The spin of six strongly repelling electrons on a seven-site cluster with 15 bonds

The seven sites have one orbital each, and the 15 bonds are 1–2–…–7, 1–3, 1–5, 1–7, 2–5, 2–7, 3–6, 3–7, 4–6 and 5–7. The Hamiltonian is H = −t Σ hᵢⱼ + U Σ nᵢ↑nᵢ↓, where hᵢⱼ = Σσ (c†ᵢσ cⱼσ + h.c.) hops along a bond. Here t = −1, so energies are in units of |t|.

This finite Hubbard model holds six electrons, and E(S) is its lowest energy with total spin S. Which spin does the ground state have at large U, and from which U on can that be proved?

Each U that suffices for the proof is rounded up, as are bounds marked ≤, and any U up to which a trial state wins is rounded down. Ratios and percentages come from the printed numbers.

The one-electron levels are −2.384076, −1.665562, −1, −0.421231, 0, 1.092351 and 4.378518. The fully polarized state fills the lowest six, for an energy of −4.3785 at any U. There is one hole, and the product of the matrix elements −t is positive around every loop, so Nagaoka's theorem puts that state among the lowest at U = ∞. Let T be the hopping, P project on states with no doubly occupied site, and Q = 1 − P. At U = ∞ only PTP is left.

S | multiplets in P | in Q | lowest of T | lowest of PTP
0 | 35 | 455 | −10.0993 | −3.3786
1 | 63 | 525 | −9.5205 | −3.8969
2 | 35 | 105 | −7.8549 | −4.1804
3 | 7 | 0 | −4.3785 | −4.3785

The septet wins at U = ∞, and since that state feels no repulsion, its energy E* ≈ −4.3785 is an upper bound at every U. For another spin, let γ be the height of PTP above E*, and κ the depth of T below E*, so that Q(H − E*)Q ≥ U − κ. With B = QTP, the Schur complement shows that this spin lies above E* once U > κ + ‖B(PTP − E*)⁻¹B†‖, and more crudely once U > κ + ‖B‖²/γ. For S = 2 the crude value is about 3.4764 + 18.48/0.1981. Keeping all of QHQ gives the exact U at which the spin passes E*. Each value is rounded up and verified (0.5 s in all), and covers every larger U.

S | κ | γ | ‖B‖² | U that suffices: crude | with the resolvent | with all of QHQ
0 | 5.7208 | 0.9999 | 29.03 | 34.8 | 21.4 | 14.2
1 | 5.1420 | 0.4816 | 26.46 | 60.1 | 27.8 | 21.6
2 | 3.4764 | 0.1981 | 18.48 | 96.8 | 31.6 | 27.2

So the ground state is a septet for every U ≥ 27.2. The crude test asks for 3.6 times that, and the resolvent for 1.16 times. Trial states show where full polarization fails. Moving the top electron to the lowest orbital with its spin reversed gains 3.4764, and costs U times the double occupancy Σ⟨nᵢ↑⟩⟨nᵢ↓⟩ = 2×0.684×0.089 + 2×0.826×0.307 + 0.579×0.121 + 0.623×0.077 + 0.777×0.010 ≈ 0.755. A Gutzwiller factor g on the doubly occupied amplitudes trades one for the other.

g | ⟨T⟩ − E* ≤ | double occupancy ≤ | beats E* for U <
1 | −3.4764 | 0.75488 | 4.60
0.7 | −3.2961 | 0.60144 | 5.48
0.5 | −2.7663 | 0.43500 | 6.35
0.3 | −1.5477 | 0.21702 | 7.13
0.2 | −0.6120 | 0.10968 | 5.57
0.1 | 0.4738 | 0.02988 | never

The best state with one reversed spin beats E* up to U = 27.1. The threshold for full polarization therefore lies between 27.1 and 27.2. The table's best Gutzwiller state gets to 26% of the latter. Uncertified values of E(S) − E*, for the spins that depend on U, are:

U | S = 0 | S = 1 | S = 2
1 | −4.422 | −4.086 | −2.760
2 | −3.342 | −3.187 | −2.136
5 | −1.483 | −1.459 | −0.954
10 | −0.407 | −0.552 | −0.353
20 | 0.315 | −0.038 | −0.072
50 | 0.788 | 0.275 | 0.091
100 | 0.900 | 0.378 | 0.145

Other electron numbers N < 7 go the same way.

N | E* | other S | κ | γ | ‖B‖² | U with the resolvent | with all of QHQ
2 | −4.0496 (S = 1) | 0 | 0.7186 | 0.2505 | 17.80 | 13.4 | 8.56
3 | −5.0835 (S = 1/2) | 3/2 | −0.0339 | 0.0339 | 0.00 | 0 | 0
4 | −5.6658 (S = 1) | 0 | 2.4335 | 0.2102 | 25.20 | 33.9 | 28.5
4 | the same | 2 | −0.1949 | 0.1949 | 0.00 | 0 | 0
5 | −5.8003 (S = 1/2) | 3/2 | 2.0546 | 0.1975 | 20.68 | 36.4 | 32.1
5 | the same | 5/2 | −0.3294 | 0.3294 | 0.00 | 0 | 0